Two-dimensional H₂⁺ at a bond length of 1.5, odd in x and z: a short moment bootstrap, with its complete proof

An electron moves in the xz plane around two fixed nuclei on the z axis: A, of charge 1, at z = −0.75, and B, of charge 1, at z = 0.75. Its distances are a from A and b from B. E is the lowest level that is odd in x and z. In atomic units, without the constant Coulomb energy between A and B,
  H = −∇²/2 + V, with V = −1/a − 1/b.
A large variational calculation gives E ≈ −0.336467 (computed), and the continuum for this symmetry starts at 0. The task is to bound E from below without a basis set, by a proof that can be checked by hand.

Use the elliptic coordinates λ = 2(a + b)/3 and μ = 2(a − b)/3, and let p = λ² − μ², so that λ ≥ 1, −1 ≤ μ ≤ 1 and V = −8λ/(3p). The lowest state is unique and has no nodes beyond those that its symmetry forces, so it is χ times a function of λ and μ that is even in μ, where χ = xz. As ∇²χ = 0, ∇²(χf) = χΔf, where Δf = ∇²f + 2∇χ·∇f/χ. Then
  |∇λ|² = 16(λ² − 1)/(9p), |∇μ|² = 16(1 − μ²)/(9p), ∇λ·∇μ = 0, Δλ = 80λ/(9p) − 32/(9λp), Δμ = 32/(9μp) − 80μ/(9p).

Let ψ be the lowest state, ⟨X⟩ the mean of X with weight |ψ|², and g = ∇ ln(ψ/χ). For any function f, ⟨f(H − E)⟩ = 0, which after integrating by parts reads
  ⟨f|g|²/2 + f(V − E) − Δf/4⟩ = 0.
For any vector field Y, integrating by parts gives
  ⟨Y·g + div Y/2⟩ = 0,
where div includes the weight |χ|², so that div(h∇v) = ∇h·∇v + hΔv. Here Y and ∇f must stay bounded near the charges, have no jumps, and grow at most like a power, so that no boundary term is left. The bootstrap keeps a few of these identities, forgets that they come from a wave function, and allows any probability distribution of the configuration and of g that satisfies them. The bound is the lowest energy of any allowed distribution. An identity that this distribution already satisfies can't improve it alone. One that it violates may not either, if other distributions tie with it. To prove a bound, add the identities with multipliers, so that f and Y become sums. Completing the square in g gives
  ⟨f(V − E) − Δf/4 + div Y/2 − |Y|²/(2f)⟩ ≤ 0, provided that f ≥ 0.
So if the function in these brackets is nowhere negative with E₀ in place of E, then (E − E₀)⟨f⟩ ≥ 0, and E ≥ E₀. “Proved” means that this was verified rigorously for all configurations by Bernstein subdivision. Proved bounds are rounded outwards. Limits are for ε → 0⁺, and a vanishing probability can still add to a mean that is large there. The distributions are rounded, so they meet even the kept identities only to within about 3% of their terms.

Each round scans a list of 15 simple identities for single additions, taking each f with its matching Y. It also looks for groups, by adding all the identities up to some degree and, if they gain, dropping the least useful in turn. It sets aside additions that gain too little, are numerically doubtful, or would make more than 6 identities in all. Of the rest it keeps the one with the largest estimate of ln(old gap/new gap)/(n + 1), even if another has a better bound. Here n is the number of identities added, and the gap is to the computed E. Any other additions shown are picked afterwards, and only if their bounds are worse and don't nearly tie. The tests on the distributions also come afterwards, and play no part in the choice.

Start with (1) and (2):
  (1) f = 1: ⟨|g|²⟩/2 − 8⟨λ/p⟩/3 − E = 0.
  (2) Y = ∇λ: ⟨∇λ·g⟩ + 40⟨λ/p⟩/9 − 16⟨1/(λp)⟩/9 = 0.
With f = 1 and Y = ∇λ, E ≥ −0.89 is proved.
The allowed distribution with the lowest energy is about this one (computed), which no wave function has:
  probability 1 at λ = 1/ε + 1, μ = 0 (far away, in the midplane), with g = −∇λ
  probability 1.3ε at λ = 1 + ε, μ = 1 (at B), with g = −∇λ

Round 1. Some of the candidate identities, tested on this distribution with E = −0.89:
  (3) f = λ: ⟨λ|g|²⟩/2 + 8⟨1/(λp)⟩/9 − 20⟨λ/p⟩/9 − 8⟨λ²/p⟩/3 − E⟨λ⟩ = 0.
    Here the left side tends to +∞.
  (4) Y = λμ∇μ: ⟨λμ∇μ·g⟩ + 8⟨λ/p⟩/3 − 16⟨λμ²/p⟩/3 = 0.
    Here the left side is 0 + 1.73 − 3.47 ≈ −1.74.
  (5) Y = μ∇μ: ⟨μ∇μ·g⟩ + 8⟨1/p⟩/3 − 16⟨μ²/p⟩/3 = 0.
    Here the left side is 0 + 1.73 − 3.47 ≈ −1.74.
Adding identities to those kept so far would give (computed):
  (3): E ≥ −0.40
  (4): E ≥ −0.68
  (5): E ≥ −0.68
Keep (3). The optimum is near f = 1 + 0.151λ and Y = 1.23∇λ.
The search goes on, and adds identities in one more round. A short proof is then sought for each round in turn, from the last back, and this is the latest round that gives one. The best bound proved along the way, by Bernstein subdivision, is E ≥ −0.383, with f = 1 + 0.12λ and Y = 1.101∇λ − 0.08μ∇μ.

For a short proof, settle for E₀ = −0.41. Try larger and larger scales for the multipliers, rounding them to whole numbers one at a time and optimizing the rest again. The shortest proof found has f = 12 + 2λ and Y = 15∇λ. Then
  Δf = 32(5λ − 2/λ)/(9p)
  div Y = 80(5λ − 2/λ)/(3p)
  |Y|² = 400(λ² − 1)/p
  U = f(V − E₀) − Δf/4 + div Y/2 = (−224/λ + 16(17λ − 3λ²) + 7.38p(6 + λ))/(9p)
No term of f is negative, so it remains to show that 2fU ≥ |Y|². Multiply by D = 225λ(λ² − μ²), which is positive:
  2DU = −11200 + 13600λ² − 186λ³ − 2214λμ² + 369λ⁴ − 369λ²μ²
  D|Y|² = 90000λ³ − 90000λ
  N = D(2fU − |Y|²) = −134400 + 67600λ + 163200λ² − 65032λ³ − 26568λμ² + 4056λ⁴ − 8856λ²μ² + 738λ⁵ − 738λ³μ²
N/(Df²) is lowest near λ = 4, μ = 1, so try simple squares, including some that are small there, along with factors that can't be negative in any configuration, and choose among them by linear programming:
  N = 2λ(2789 + 49λ)(4 − λ)²(λ − 1) + 640(14 − λ²)²(λ − 1) + 40(224 + 103λ)(λ − 1) + 738λ(1 − μ²)(36 + 12λ + λ²)
In the final forms, every term is a product of squares and of factors that are nonnegative in the allowed ranges, so N ≥ 0 everywhere, and E ≥ −0.41.